Bounding an observable with 2-RDM conditions: 7 electrons in 7 orbitals of the radical [CH2]C#COC with its C3–O bond stretched to 2.40 Å

The radical C₄H₅O (SMILES [CH2]C#COC, with its heavy atoms numbered from the left), with its C3–O bond stretched from 1.30 to 2.40 Å. Its heavy atoms lie in the xy plane. Bond lengths in Å: C2–C3 1.22; C1–H6 1.07. We keep 7 electrons in 7 localized ROHF/6-31G* orbitals of the doublet, and freeze the other 30. Filled in the mean field: 1 = σ(C1–H6), 2 = σ(C3–O), 3 = π(C2–C3). Half filled: 4 = pz(C1) − pz(C3). Empty: 5 = σ*(C3–O), 6 = π*(C2–C3), 7 = σ*(C1–H6).

H = Σ h_pq E_pq + ½ Σ (pq|rs)(E_pq E_rs − δ_qr E_ps), where E_pq = a_p†a_q + b_p†b_q, and a and b annihilate up and down electrons. Our bounds are for this finite model, defined by these rounded integrals, with h_pq = h_qp, (pq|rs) = (qp|rs) = (rs|pq) and all others zero. Repulsion integrals under 4 were replaced by their mean field. All energies are in millihartree.
h11 = −2509, h22 = −1987, h33 = −2202, h44 = −2089, h55 = −1761, h66 = −1879, h77 = −1577, h12 = −1, h13 = −38, h15 = 4, h16 = 7, h17 = −157, h25 = −317, h36 = 22, h37 = 3, h56 = 8, h57 = −1, h67 = −66
(11|11) = 699, (11|22) = 130, (11|33) = 223, (11|44) = 423, (11|55) = 126, (11|66) = 238, (11|77) = 645, (22|22) = 485, (22|33) = 304, (22|44) = 189, (22|55) = 495, (22|66) = 325, (22|77) = 130, (33|33) = 484, (33|44) = 287, (33|55) = 289, (33|66) = 488, (33|77) = 222, (44|44) = 450, (44|55) = 180, (44|66) = 303, (44|77) = 414, (55|55) = 549, (55|66) = 308, (55|77) = 125, (66|66) = 520, (66|77) = 237, (77|77) = 648
(14|14) = 33, (16|16) = 8, (17|17) = 155, (23|23) = 15, (24|24) = 7, (25|25) = 206, (26|26) = 26, (34|34) = 4, (35|35) = 11, (36|36) = 136, (37|37) = 4, (45|45) = 5, (46|46) = 4, (47|47) = 21, (56|56) = 19, (67|67) = 4
(11|13) = −8, (11|15) = −4, (11|16) = −48, (11|17) = 7, (11|25) = 26, (11|36) = 51, (11|37) = 24, (11|67) = −16, (22|13) = −4, (22|16) = 13, (22|17) = 10, (22|25) = 7, (22|36) = −86, (22|37) = −14, (22|67) = 6, (33|13) = 5, (33|16) = 20, (33|17) = 27, (33|25) = 110, (33|37) = −21, (44|13) = 5, (44|16) = −14, (44|17) = 89, (44|25) = 53, (44|36) = 31, (44|37) = 7, (44|67) = −15, (55|15) = 4, (55|16) = 12, (55|17) = 9, (55|25) = −59, (55|36) = −79, (55|37) = −13, (55|67) = 6, (66|13) = 7, (66|16) = 21, (66|17) = 33, (66|25) = 123, (66|36) = 7, (66|37) = −20, (77|13) = −7, (77|15) = −4, (77|16) = −41, (77|17) = −12, (77|25) = 26, (77|36) = 50, (77|37) = 26, (77|67) = −14
(13|17) = 10, (13|36) = 12, (14|47) = 23, (16|25) = 6, (17|25) = 4, (17|36) = 11, (17|37) = −5, (17|67) = −17, (23|26) = −18, (23|35) = 12, (23|56) = −15, (24|45) = 5, (25|36) = −44, (25|37) = −7, (26|35) = −14, (26|56) = 22, (35|56) = −12, (36|37) = 5, (36|67) = −12

We want two-sided bounds on A = E63, the one-electron density matrix element between π(C2–C3) and π*(C2–C3), in the lowest doublet. Which conditions matter for it? The variational 2-RDM (two-electron reduced density matrix) lower bound, or bootstrap, is a semidefinite program. Its unknowns are the one- and two-body moments (expectation values), and it minimizes ⟨H⟩ under conditions that the true state meets. The moments that it finds, the minimizer, need not be those of any state. They can be taken real, and averaged over spin rotations and the changes of orbitals' signs that leave H unchanged. For an open shell, averaging over rotations makes the program smaller but the bound weaker. We start with the sum rules ⟨N⟩ = 7, ⟨E_pq N⟩ = 7⟨E_pq⟩ and ⟨S²⟩ = ¾, and with ⟨O†O⟩ ≥ 0 for every O that removes two electrons (the P condition), adds two (Q) or moves one (G). To bound A, we minimize ⟨A⟩ or ⟨−A⟩ instead, with the ceiling ⟨H⟩ ≤ −9592.06, which is just above the energy of CI with a fixed number of electrons in each group of orbitals (2 in {1,7}, 2 in {2,5}, 2 in {3,6}, 1 in {4}). We build several such CI states with the help of the exact eigenvector, and pick one with a small error. At each step we try further conditions, going on to larger ones, up to a limit, if none gains much. We shortlist them by their results, and from that list keep the cheapest that narrows the range at least nine tenths as much as the best. Tables also give the gain in the energy bound.

For orbital 1, say, α1 = a1†a1, β1 = b1†b1, α1′ = 1 − α1, n1 = E11, m1 = 2 − n1, q1 = n1 − 1, S1 is its spin, and z1, s1 and d1 project on zero, single and double occupation. A configuration lists the number of electrons in each orbital. We compare with a trial state, here the lowest doublet eigenvector, at −9593.470. Its main configurations, with their weights rounded down, are 2221000 80.4%, 2021200 13.5%, 2201020 2.1%, 2121100 1.3%, 2111110 0.93%, 0221002 0.60%. Numbers are computed in floating point unless they are called proved. Proved bounds are rounded outwards. Unproved energies and gains can be off by 1 in their last digit, as we round them so that they add up. Working uses the printed numbers, an expectation value given without working uses the unrounded moments, and a 0 may be a small number rounded.

The trial state has ⟨A⟩ = −0.0155. Adding λA to H, made Hermitian, would change its energy by λ⟨A⟩ − ½χλ² to second order, with χ = 1.25 per hartree. So actual states with a small extra energy g can shift ⟨A⟩ by about √(2χg). P, Q and G bound the energy by −9601.186, which is g = 9.126 below the ceiling, and that suggests a range of ±0.1510. Diagonalizing H + λA for all λ shows that actual doublet states within that g shift it by −0.1515 and +0.1508 at most.

Step 1. The range is −0.1614 to 0.1457, a width of 0.3071. We always look at the end that is further from the trial state's value. Here that is the upper end, the minimizer of ⟨−A⟩. We show a few of the moments, rounded, in units of 10⁻⁴. We mostly pick ones that differ a lot from the trial state's, or that A or a test below depends on.
moment | meaning | trial state | minimizer
m2 | holes in σ(C3–O) | 3056 | 3023
m2n5 | holes in σ(C3–O) times electrons in σ*(C3–O) | 5867 | 5990
S2·S4 | spin correlation of σ(C3–O) and orbital 4 | 14 | 238
S4·S5 | spin correlation of orbital 4 and σ*(C3–O) | −110 | −402
E63 | an electron from π(C2–C3) to π*(C2–C3) | −155 | 1457
E63n6 | an electron from π(C2–C3) to π*(C2–C3), times electrons in π*(C2–C3) | 32 | −297
E52E63 | electrons from σ(C3–O) to σ*(C3–O) and from π(C2–C3) to π*(C2–C3) | 657 | 1069
Against the trial state, the minimizer changes the terms of H that move no electrons by +14.70. Among the others, it saves most on moving two electrons from σ(C3–O) and π(C2–C3) to σ*(C3–O) and π*(C2–C3) (−4.44), then an electron from π(C2–C3) to π*(C2–C3) (−2.53), then an electron from σ(C3–O) to σ*(C3–O) (−2.18).

In the first two steps we search separately for broken equations ⟨[H, E_pq]⟩ = 0, and may reserve a numbered test for one of them, even if other kinds of test promise more. To find the other numbered tests, we scan thousands of simple inequalities at the minimizer, and pick a few that it breaks, favouring short ones with a large estimated gain.

(1) An eigenstate's energy doesn't change to first order when π*(C2–C3) is rotated into π(C2–C3), so ⟨[H, E36]⟩ = 0. We write out the commutator's largest terms, with the moments as plain numbers, and add the others last.
⟨[H, E36]⟩ = ⟨−668 E63 + 146 n5 − 154 m2 + 240 E63n6 + 276 E63m3 + 77 m2m3 + 77 m2n6 + …⟩ = −668(0.1457) + 146(0.3423) − 154(0.3023) + 240(−0.0297) + 276(−0.0247) + 77(0.0661) + 77(0.0651) + (−10.44) ≈ −108.19, which is impossible.

(2) X = n5 − m2, the electrons in σ(C3–O) and σ*(C3–O) less 2, takes integer values, so X² ≥ X.
⟨X⟩ = ⟨n5 − m2⟩ = 3423 − 3023 = 400
⟨X²⟩ = ⟨m2 + n5 + 2 z2 + 2 d5 − 2 m2n5⟩ = 3023 + 3423 + 2(1450) + 2(1394) − 2(5990) = 154
⟨½X(X − 1)⟩ = ½(154) − ½(400) = −123, which is impossible. The trial state gives 3.3.

(3) An odd number of electrons in σ(C3–O) leaves a net spin. With Y = m2 − 2 n5 + 1 and T = 2 S1 − S2, Y + 2Tz is odd, so its square is at least 1, and averaging over rotations gives 3Y² + 4T² ≥ 3.
⟨Y²⟩ = ⟨1 + 3 m2 + 2 z2 + 8 d5 − 4 m2n5⟩ = 10000 + 3(3023) + 2(1450) + 8(1394) − 4(5990) = 9161
⟨T²⟩ = ⟨3 s1 + ¾ s2 − 4 S1·S2⟩ = 3(5) + ¾(123) − 4(4) ≈ 91
⟨3Y² + 4T² − 3⟩ = 3(9161) + 4(91) − 30000 = −2153, which is impossible. The trial state gives 261.

Erdahl's T2 condition is ⟨O†O + OO†⟩ ≥ 0 for any sum O of products of a creator followed by two annihilators. The three-body terms cancel. Braces limit O to some orbitals. Three sets in braces give the orbitals for each of O's three factors. Doublet or quartet limits O to that spin. We can ask that a few orbitals have a positive reduced density matrix, with only the electron numbers and spins that the other orbitals can complete. Its higher moments are new unknowns, shared with any other condition on those orbitals. The Brillouin conditions are ⟨[H, E_pq]⟩ = 0, which holds in any eigenstate. The stability condition is ⟨[O†, [H, O]]⟩ ≥ 0 for every combination O of the E_pq, which keeps N and S and so can't lower the energy.
A condition's cost is its number of Lagrange multipliers: one for an equation or inequality, and r(r + 1)/2 for each spin block with r rows, which makes 3724 for P, Q and G.
To search for good orbitals for a type of condition, we estimate the gains of many choices for the end that we look at, solve with up to three of the most promising, and list the best for that end. Other candidates may just take the orbitals of a numbered test. In all we solve with 17 conditions, and list 10. From a long list like this one we also drop some at random, but never the best of all for that end.
condition | cost | energy gain | least ⟨A⟩ | greatest ⟨A⟩ | width
(1) alone | 1 | 0.000 | −0.0511 | 0.0494 | 0.1005
(2) alone | 1 | 0.354 | −0.1603 | 0.1384 | 0.2987
(3) alone | 1 | 0.250 | −0.1604 | 0.1417 | 0.3021
(2) for every choice of orbitals | 21 | 0.354 | −0.1603 | 0.1384 | 0.2987
Brillouin conditions | 21 | 0.000 | −0.0418 | 0.0447 | 0.0865
T2 on {4,6} | 39 | 0.069 | −0.1614 | 0.1433 | 0.3047
quartet T2 on {5,6}†{2,5,6}{3,5,6} | 78 | 1.453 | −0.1516 | 0.1337 | 0.2853
density matrix of {2,4,5} | 105 | 1.616 | −0.1505 | 0.1251 | 0.2756
(3) for every choice of orbitals | 210 | 0.373 | −0.1599 | 0.1388 | 0.2987
stability condition | 1225 | 0.000 | −0.1614 | 0.1457 | 0.3071
The Brillouin conditions close 0% of the energy gap, but 72% of the range. We keep (1) alone.

Step 2. We look at the upper end, the minimizer of ⟨−A⟩.
moment | meaning | trial state | minimizer
q4 | excess electrons in orbital 4 | 0 | −742
s4 | orbital 4 singly occupied | 10000 | 9252
E52 | an electron from σ(C3–O) to σ*(C3–O) | −575 | 151
E63 | an electron from π(C2–C3) to π*(C2–C3) | −155 | 494
E52E63 | electrons from σ(C3–O) to σ*(C3–O) and from π(C2–C3) to π*(C2–C3) | 657 | 1410

(4) An eigenstate's energy doesn't change to first order when σ*(C3–O) is rotated into σ(C3–O), so ⟨[H, E25]⟩ = 0.
⟨[H, E25]⟩ = ⟨66 E52² + 208 m3 + 59.5 n5 − 224 n6 − 33 m2n5 − 118 d5 + 358 E52n5 + …⟩ = 66(−0.6188) + 208(0.1168) + 59.5(0.3949) − 224(0.0873) − 33(0.5772) − 118(0.1288) + 358(0.0379) + 1.7 ≈ −31.58, which is impossible.

(5) An orbital that is empty or doubly occupied acts as a spin ½ (Anderson's pseudospin), which adding a pair flips. W = ¼[(n4 − 1)(n6 − 1) + (E46² + E64²)] is a product of the pseudospins of orbital 4 and π*(C2–C3). It is ¼ or −¾ if neither is singly occupied, and otherwise 0. So W ≤ ¼(1 − s4).
⟨¼(1 − s4) − W⟩ = ⟨¼ + ¼ q4 − ¼ s4 − ¼ q4n6 − ½ E64²⟩ = 2500 + ¼(−742) − ¼(9252) − ¼(718) − ½(18) = −187, which is impossible. The trial state gives 0.

T1 is like T2, but for products of three annihilators. A triangle inequality says that the probabilities of an occupation pattern on three spin orbitals and of its opposite have a nonnegative sum.
We solve with 14 conditions, and list 10.
condition | cost | energy gain | least ⟨A⟩ | greatest ⟨A⟩ | width
(4) alone | 1 | 0.000 | −0.0466 | 0.0469 | 0.0935
(5) alone | 1 | 0.056 | −0.0511 | 0.0447 | 0.0958
Brillouin conditions | 21 | 0.000 | −0.0418 | 0.0447 | 0.0865
(5) for every choice of orbitals | 42 | 0.060 | −0.0506 | 0.0447 | 0.0953
T1 on {2,3}{5,6}{2,3,5} | 115 | 1.919 | −0.0475 | 0.0227 | 0.0702
quartet T2 on {2,3,5,6} | 300 | 2.117 | −0.0477 | 0.0384 | 0.0861
all triangle inequalities | 728 | 1.025 | −0.0483 | 0.0324 | 0.0807
quartet T2 on {2,4,6}†{2,5,6,7}{3,4,5,6,7} | 903 | 2.480 | −0.0464 | 0.0368 | 0.0832
density matrix of {2,3,5,6} | 943 | 4.020 | −0.0400 | 0.0119 | 0.0519
stability condition | 1225 | 0.000 | −0.0511 | 0.0494 | 0.1005
The Brillouin conditions close 0% of the energy gap, and 14% of the range. We keep the density matrix of {2,3,5,6}.

Step 3. We look at the upper end, the minimizer of ⟨−A⟩.
moment | meaning | trial state | minimizer
S2·S4 | spin correlation of σ(C3–O) and orbital 4 | 14 | 343
S2·S5 | spin correlation of σ(C3–O) and σ*(C3–O) | −9 | 5
S4·S5 | spin correlation of orbital 4 and σ*(C3–O) | −110 | −353
E63 | an electron from π(C2–C3) to π*(C2–C3) | −155 | 119
E71 | an electron from σ(C1–H6) to σ*(C1–H6) | −48 | −206

(6) While σ(C3–O) holds one electron, the other orbitals have spin 0 or 1, to make ½ in all. Then S2·S = ½(S² + S2² − (S − S2)²) is ¾ or −¼. So S2·S ≤ ¾ s2.
⟨S2·S⟩ = ⟨¾ s2 + S1·S2 + S2·S3 + S2·S4 + S2·S5 + S2·S6 + S2·S7⟩ = ¾(183) + (−1) + (−77) + 343 + 5 + (−8) + 13 ≈ 412
⟨¾ s2 − S2·S⟩ = ¾(183) − 412 ≈ −275, which is impossible. The trial state gives 79.

(7) Let T = S2 + S3, the spin of σ(C3–O) and π(C2–C3), and R = S − T. They must couple to spin ½, so T·S = ½(S² + T² − R²) is 0 if T² = 0, and otherwise has these ranges: T² = ¾, −¼ to ¾; T² = 2, −½ to 1. So T² − T·S ≥ 0.
⟨T·R⟩ = ⟨S1·S2 + S2·S4 + S2·S5 + S2·S6 + S2·S7 + S1·S3 + S3·S4 + S3·S5 + S3·S6 + S3·S7⟩ = −1 + 343 + 5 + (−8) + 13 + (−8) + 15 + (−21) + (−4) + (−25) = 309
With T·S = T² + T·R, ⟨T² − T·S⟩ = ⟨−T·R⟩ = −309, which is impossible. The trial state gives 12.2.

We solve with 11 conditions, and list 8.
condition | cost | energy gain | least ⟨A⟩ | greatest ⟨A⟩ | width
(7) alone | 1 | 0.032 | −0.0400 | 0.0113 | 0.0513
(6) alone | 1 | 0.052 | −0.0400 | 0.0111 | 0.0511
(6) for every choice of orbitals | 7 | 0.053 | −0.0400 | 0.0111 | 0.0511
Brillouin conditions | 21 | 0.003 | −0.0290 | 0.0051 | 0.0341
(7) for every choice of orbitals | 21 | 0.059 | −0.0400 | 0.0109 | 0.0509
density matrix of {2,4,5} | 105 | 0.518 | −0.0390 | 0.0087 | 0.0477
T2 on {1,2,7}†{4}{1,2,5,6,7} | 585 | 0.963 | −0.0384 | 0.0075 | 0.0459
density matrices of {2,3,4,5} and {2,4,5,7} | 1886 | 1.347 | −0.0363 | 0.0066 | 0.0429
We keep the Brillouin conditions.

Step 4. We look at the upper end, the minimizer of ⟨−A⟩.
moment | meaning | trial state | minimizer
S2·S4 | spin correlation of σ(C3–O) and orbital 4 | 14 | 391
S4·S5 | spin correlation of orbital 4 and σ*(C3–O) | −110 | −498
E52 | an electron from σ(C3–O) to σ*(C3–O) | −575 | −382
E63 | an electron from π(C2–C3) to π*(C2–C3) | −155 | 51
E42E54 | electrons from σ(C3–O) to orbital 4 and from orbital 4 to σ*(C3–O) | −1196 | −2482

(8) This tests the amplitude for moving an electron from σ(C3–O) to σ*(C3–O) with the T2 operators u = b2†a2b4, v = b2†a4b5 and w = a5†a2a4, writing (u,v) for ⟨u†v + vu†⟩.
(u,u) = ⟨α2β2′β4 + α2′β2β4′⟩ = ⟨½ m2 − z2 − ⅔ S2·S4⟩ = −148, which is already impossible
(v,v) = ⟨β2′α4β5 + β2α4′β5′⟩ = ⟨½ − ¼ m2 − ½ q4 − ¼ n5 + ¼ m2q4 + ¼ m2n5 + ¼ q4n5 + ⅓ S2·S4 − ⅓ S2·S5 − ⅓ S4·S5⟩ = 5232
(w,w) = ⟨α2α4α5′ + α2′α4′α5⟩ = ⟨½ − ¼ m2 + ½ q4 − ¼ n5 − ¼ m2q4 + ¼ m2n5 − ¼ q4n5 + ⅓ S2·S4 − ⅓ S2·S5 − ⅓ S4·S5⟩ = 5109
(u,v) = ⟨a4†b5†b4a2⟩ = ⟨⅙ E52 + ⅙ E52q4 + ⅓ E42E54⟩ = −915
(u,w) = ⟨a5†b4†b2a4⟩ = ⟨⅙ E52 + ⅙ E52q4 + ⅓ E42E54⟩ = −915
(v,w) = ⟨−a5†b5†b2a2⟩ = ⟨−½ E52²⟩ = 3322
For O = 8u + v + w, (O,O) = 64(−148) + 5232 + 5109 + 16(−915) + 16(−915) + 2(3322) = −21767, which is impossible. The trial state gives 8105.

(9) The spin of orbital 4 can couple to σ(C3–O) only while that holds one electron, and S2·S4 is −¾ in a singlet and ¼ in a triplet. So S2·S4 ≤ ¼ s2.
⟨¼ s2 − S2·S4⟩ = ¼(225) − 391 ≈ −335, which is impossible. The trial state gives 46.

T2′ extends T2 by letting each of its two squares add its own single annihilators, on any of the same orbitals, to O.
We solve with 14 conditions, and list 9.
condition | cost | energy gain | least ⟨A⟩ | greatest ⟨A⟩ | width
(9) alone | 1 | 0.077 | −0.0290 | 0.0040 | 0.0330
(9) for every choice of orbitals | 42 | 0.112 | −0.0289 | 0.0038 | 0.0327
(8) for every choice of orbitals | 210 | 0.226 | −0.0287 | 0.0031 | 0.0318
T2′ on {2,4,5}†{2,5}{4,5} | 423 | 0.501 | −0.0282 | 0.0021 | 0.0303
T2 on {2,4,5} | 423 | 0.501 | −0.0282 | 0.0021 | 0.0303
all triangle inequalities | 728 | 0.095 | −0.0284 | 0.0037 | 0.0321
density matrix of {2,4,5,6} | 943 | 1.266 | −0.0266 | −0.0001 | 0.0265
quartet T2 on {2,3,4,5,6} | 1275 | 1.126 | −0.0269 | 0.0007 | 0.0276
T1 on {1,2,4,5,6,7} | 2695 | 1.370 | −0.0262 | −0.0011 | 0.0251
We keep T1 on {1,2,4,5,6,7}.

Step 5. We look at the upper end, the minimizer of ⟨−A⟩.
moment | meaning | trial state | minimizer
s4 | orbital 4 singly occupied | 10000 | 9878
m3n7 | holes in π(C2–C3) times electrons in σ*(C1–H6) | 26 | 165
S3·S4 | spin correlation of π(C2–C3) and orbital 4 | 2 | 164
E52 | an electron from σ(C3–O) to σ*(C3–O) | −575 | −447
E63 | an electron from π(C2–C3) to π*(C2–C3) | −155 | −11

(10) This tests the amplitude for moving an electron from π*(C2–C3) to σ*(C1–H6) with the T1 operators u = a1a3a7 and v = a1a3a6.
(u,u) = ⟨α1α3α7 + α1′α3′α7′⟩ = ⟨½ n7 + ¼ m1m3 − ¼ m1n7 − ¼ m3n7 + ⅓ S1·S3 + ⅓ S1·S7 + ⅓ S3·S7⟩ = ½(197) + ¼(73) − ¼(358) − ¼(165) + ⅓(−20) + ⅓(3) + ⅓(−33) ≈ −31, which is already impossible
(v,v) = ⟨α1α3α6 + α1′α3′α6′⟩ = ⟨½ n6 + ¼ m1m3 − ¼ m1n6 − ¼ m3n6 + ⅓ S1·S3 + ⅓ S1·S6 + ⅓ S3·S6⟩ = ½(761) + ¼(73) − ¼(67) − ¼(1389) + ⅓(−20) + ⅓(−13) + ⅓(0) = 23.75
(u,v) = ⟨a7†a6 − a7†a6α1′ − a7†a6α3′⟩ = ⟨½ E76 − ⅙ E76m1 − ⅙ E76m3 − ⅙ E71E16 − ⅙ E73E36⟩ = ½(112) − ⅙(18) − ⅙(91) − ⅙(3) − ⅙(78) ≈ 24.3
For O = 3u − v, (O,O) = 9(−31) + 23.75 − 6(24.3) ≈ −401, which is impossible. The trial state gives 56.

Three-positivity is ⟨O†O⟩ ≥ 0 for every O with terms of degree one and three, with the three-body moments as new unknowns.
We solve with 16 conditions, and list 10.
condition | cost | energy gain | least ⟨A⟩ | greatest ⟨A⟩ | width
(10) with any coefficients | 3 | 0.015 | −0.0262 | −0.0019 | 0.0243
T1 on {1,3}{1,6}{1,7} | 76 | 0.146 | −0.0257 | −0.0023 | 0.0234
all triangle inequalities | 728 | 0.037 | −0.0262 | −0.0017 | 0.0245
three-positivity on {1,6,7} | 1094 | 0.047 | −0.0261 | −0.0020 | 0.0241
quartet T2 on {1,3,6,7}†{1,5,7}{3,4,5,6,7} | 1176 | 0.232 | −0.0254 | −0.0028 | 0.0226
T2′ on {1,3,6,7} | 2928 | 0.396 | −0.0248 | −0.0039 | 0.0209
quartet T2 on {2,4,5,6}†{1,3,4,5,6,7}{2,3,4,5,6,7} | 3570 | 0.774 | −0.0244 | −0.0035 | 0.0209
all of T1 | 6958 | 1.151 | −0.0232 | −0.0052 | 0.0180
T2 on {1,3,6,7}†{1,3,4,6}{1,4,5,7} | 7706 | 0.550 | −0.0247 | −0.0037 | 0.0210
T2′ on {2,3,4,5,6} | 10455 | 0.811 | −0.0245 | −0.0036 | 0.0209
We keep all of T1.

Step 6. We look at the upper end, the minimizer of ⟨−A⟩.
moment | meaning | trial state | minimizer
m2 | holes in σ(C3–O) | 3056 | 2904
m3 | holes in π(C2–C3) | 649 | 874
S4·S5 | spin correlation of orbital 4 and σ*(C3–O) | −110 | −202
E52 | an electron from σ(C3–O) to σ*(C3–O) | −575 | −467
E63 | an electron from π(C2–C3) to π*(C2–C3) | −155 | −52

(11) This tests the amplitude for moving an electron from σ(C3–O) to σ*(C3–O) with the T2 operators u = b2†a2a5, v = b3†a2a6 and w = b4†a2a4.
(u,u) = ⟨α2β2′α5 + α2′β2α5′⟩ = ⟨½ m2 − z2 + ⅔ S2·S5⟩ = 90
(v,v) = ⟨α2β3′α6 + α2′β3α6′⟩ = ⟨½ m2 − ¼ m2m3 − ¼ m2n6 + ¼ m3n6 + ⅓ S2·S3 + ⅓ S2·S6 + ⅓ S3·S6⟩ = 1617
(w,w) = ⟨α2α4β4′ + α2′α4′β4⟩ = ⟨½ s4 + ⅔ S2·S4⟩ = 4959
(u,v) = ⟨−a6†b2†b3a5⟩ = ⟨−⅓ E23E65 − ⅙ E63E25⟩ = −267
(u,w) = ⟨−a5†b4†b2a4⟩ = ⟨−⅙ E52 − ⅙ E52q4 − ⅓ E42E54⟩ = 750
(v,w) = ⟨−a6†b4†b3a4⟩ = ⟨−⅙ E63 − ⅙ E63q4 − ⅓ E43E64⟩ = −102
For O = 9u + v − w, (O,O) = 81(90) + 1617 + 4959 + 18(−267) − 18(750) − 2(−102) = −4236, which is impossible. The trial state gives 2201.

We solve with 7 conditions, and list 6.
condition | cost | energy gain | least ⟨A⟩ | greatest ⟨A⟩ | width
(11) alone | 1 | 0.095 | −0.0231 | −0.0062 | 0.0169
T2 on {2,3,4}†{2}{4,5,6} | 216 | 0.151 | −0.0229 | −0.0063 | 0.0166
stability condition | 1225 | 0.000 | −0.0232 | −0.0052 | 0.0180
density matrices of {2,3,4,5} and {2,4,5,6} | 1886 | 0.480 | −0.0221 | −0.0073 | 0.0148
T2 on {2,3,4,5,6}†{2,4,5}{2,3,5,6} | 6085 | 0.427 | −0.0222 | −0.0068 | 0.0154
T2′ on {2,3,4,5,6}†{2,4,5}{2,3,5,6} | 7140 | 0.461 | −0.0221 | −0.0070 | 0.0151
We keep the density matrices of {2,3,4,5} and {2,4,5,6}.

For comparison, we add whole conditions to P, Q and G in place of ours.
condition | cost | energy gap | width | width with the Brillouin conditions too
all of T1 | 6958 | 1.380 | 0.1665 | 0.0211
all of T2′ | 74781 | 0.146 | 0.1246 | 0.0131

For the member of the multiplet with Sz = S, which S₊ annihilates, instead of the average over rotations, P, Q and G alone would cost 10675 and leave an energy gap of 5.024.

For the conditions that we kept, the Lagrange multipliers write A and −A as constants plus terms with nonnegative expectation values (sum-of-squares certificates, too long to print). Rounding them and the trial state, checking in exact arithmetic and rounding the result outwards proves −0.0222 ≤ ⟨A⟩ ≤ −0.0073.